Relaxation rate of the East model with a softened constraint

In equilibrium the sites of an infinite chain independently hold 0 or 1, with probabilities 1/4 and 3/4. Site i is redrawn at rate 1 if site i + 1 is 1, and at rate 1/10 otherwise. Bound the generator's gap Δ.

All bounds are rounded outwards (lower ones down, upper ones up). The percentage width comes from the printed bounds, as does the percentage after “at least”, which is rounded down.

Minus the generator is H = Σhᵢ, where hᵢ = g(1 − average over site i), and the rate g depends on the context, which is written with a dot for that site. Comparison with independent sites gives Δ ≥ 1/10.

On 2 free sites (in parentheses) between fixed ones, the nonzero blocks of H are
(00,01,10,11)0: [[6,−3,−3,0], [−1,31,0,−30], [−1,0,4,−3], [0,−10,−1,11]]/40, characteristic polynomial x(10x − 1)(400x² − 480x + 71), eigenvalues 0, 1/10, (12 − √73)/20, (12 + √73)/20
(00,01,10,11)1: [[33,−30,−3,0], [−10,40,0,−30], [−1,0,31,−30], [0,−10,−10,20]]/40, characteristic polynomial x(x − 1)(40x² − 84x + 35), eigenvalues 0, (21 − √91)/20, 1, (21 + √91)/20

On 3 free sites, the nonzero blocks of H are
(000,001,010,011,100,101,110,111)0: [[9,−3,−3,0,−3,0,0,0], [−1,34,0,−30,0,−3,0,0], [−1,0,34,−3,0,0,−30,0], [0,−10,−1,41,0,0,0,−30], [−1,0,0,0,7,−3,−3,0], [0,−1,0,0,−1,32,0,−30], [0,0,−10,0,−1,0,14,−3], [0,0,0,−10,0,−10,−1,21]]/40, characteristic polynomial x(10x − 1)(10x − 11)(400x² − 480x + 71)(8000x³ − 19200x² + 11680x − 1821), eigenvalues 0, 1/10, (12 − √73)/20, 0.243, 0.601, …
(000,001,010,011,100,101,110,111)1: [[36,−30,−3,0,−3,0,0,0], [−10,43,0,−30,0,−3,0,0], [−1,0,61,−30,0,0,−30,0], [0,−10,−10,50,0,0,0,−30], [−1,0,0,0,34,−30,−3,0], [0,−1,0,0,−10,41,0,−30], [0,0,−10,0,−1,0,41,−30], [0,0,0,−10,0,−10,−10,30]]/40, characteristic polynomial x(x − 1)(10x − 11)(40x² − 84x + 35)(800x³ − 3360x² + 4102x − 1263), eigenvalues 0, 0.466, (21 − √91)/20, 1, 11/10, …

A short certificate, checked exactly, is M = {h₁,h₂} + ΣᵢΣ_P aᵢ(P) g(P) Pᵢ ≥ 0, where h = Σg(P) P, with one projector P for each context:
context | g | a₁, a₂ | g − Σa
·0 | 1/10 | −0.11, 0.01 | 0.2
·1 | 1 | 0.6, 0.2 | 0.2
The anticommutators have total weight 1 at distance 1, as in H², and farther terms commute and have products ≥ 0. So the translates of M add up to at most H² − 0.2H, and Δ ≥ 0.2.

Upper bounds. A test function Σₓe^(ikx)uₓ gives Δ ≤ f/S, its Dirichlet form over its variance, per site. Below, [w] is 1 where the string w occurs and 0 elsewhere. For u = [000] at k = 0, f sums probability × rate × |change|² over one direction of each move that contributes: 00(1→0)00 3/1024 × 1/40 × 9; 00(1→0)01 9/1024 × 1/40 × 4; 00(1→0)1 9/256 × 1/4 × 1; 10(1→0)00 9/1024 × 1/40 × 4; 10(1→0)01 27/1024 × 1/40 × 1; 1(1→0)00 9/256 × 1/40 × 1. S is the Fourier sum of the covariances at all distances, and both come from unrounded values. The best few distinct bounds from each length of string, with k the best multiple of π/2 or π/3 for each u:
u | mean | covariance at distance 0, 1, … | k | S | f | Δ ≤
[0] | 1/4 | 3/16 | 0 | 3/16 | 93/640 | 31/40
[00] | 1/16 | 15/256, 3/256 | 0 | 21/256 | 111/2560 | 37/70
[10] | 3/16 | 39/256, −9/256 | π | 57/256 | 309/2560 | 103/190
[000] | 1/64 | 63/4096, 15/4096, 3/4096 | 0 | 99/4096 | 261/20480 | 29/55
[100] | 3/64 | 183/4096, −9/4096, −9/4096 | π/2 | 201/4096 | 663/20480 | 221/335
[0000] | 1/256 | 255/65536, 63/65536, 15/65536, 3/65536 | 0 | 417/65536 | 1203/327680 | 401/695
[00000] | 1/1024 | 0.000976, 0.000243, 0.0000601, 0.0000143, … | 0 | 0.001616 | 0.001040 | 0.644
[000000] | 1/4096 | 0.000244, 0.0000610, 0.0000152, 3.76×10⁻⁶, … | 0 | 0.0004061 | 0.0002904 | 0.716
Optimizing u on 2, 3, 7, 9 sites (2, 4, 64, 256 parameters, 0.5 s) gives Δ ≤ 0.516, 0.451, 0.425509, 0.425480.

Lower bounds. Let εₘ be the least nonzero level of m consecutive terms with the worst fixed boundary. Terms more than 1 apart commute, so their products are ≥ 0, and ‖h‖ ≤ 1. Squaring the block and adding its translates, as Knabe did, then gives Δ ≥ (mεₘ − 1)/(m − 1), which no length below makes positive. Gosset and Mozgunov's weights j(m + 1 − j) on the terms give (275/288)(ε₉ − 3/55) at m = 9. More flexibly, a semidefinite program makes Σᵢⱼhᵢhⱼ/(m − |i − j|) − γΣhᵢ/m + Y⊗1 − 1⊗Y ≥ 0 on the block, where Y acts on the excited states of m − 1 terms, within each class of strings that they connect. Over all translates Y cancels and only distant products are missing, so H² ≥ γH and Δ ≥ γ.
m | largest matrix | εₘ ≥ | that boundary | Gosset–Mozgunov | unknowns in Y | γ | seconds
2 | 4 | 1/10 | …0 | none | 2 | 0.216 | 0.02
3 | 8 | 1/10 | …0 | none | 12 | 0.342 | 0.02
4 | 16 | 1/10 | …0 | none | 56 | 0.412 | 0.02
5 | 32 | 1/10 | …0 | none | 240 | 0.4233 | 0.04
6 | 64 | 1/10 | …0 | none | 992 | 0.42522 | 0.3
7 | 128 | 0.099999 | …0 | 0.0166 | 4032 | 0.425452 | 16
8 | 256 | 0.099999 | …0 | 0.0324 | – | not run | 0.09
9 | 512 | 0.099999 | …0 | 0.0434 | – | not run | 0.5

What mattered at m = 6. Each version of that inequality is limited by a worst block state (uncertified), whose products at distance 0, 1, … add up to about the best γ, in units of its energy. With Y = 0 it has ≈0, ≈0, ≈0, ≈0, ≈0, 100% of its energy on successive terms, whereas Y forces equal shares.
version | % of its energy in the leading contexts | products by distance | γ
Y = 0 | ·0: 100 | 0.1000, ≈0, ≈0, ≈0, ≈0, ≈0 | 0.0999
no products beyond distance 1 | ·0: 94, ·1: 6 | 0.150, 0.070 | 0.219
full | ·1: 64, ·0: 36 | 0.672, −0.321, 0.056, 0.014, 0.003, 0.001 | 0.42522

So 0.425452 ≤ Δ ≤ 0.425480, a width of 0.0066% of the upper bound. The level ε₉ ≤ 0.100001, with ≈0, ≈0, ≈0, ≈0, ≈0, ≈0, ≈0, ≈0, 100% of its energy on successive terms, lies at least 76% below Δ: the ends put it inside the bulk gap.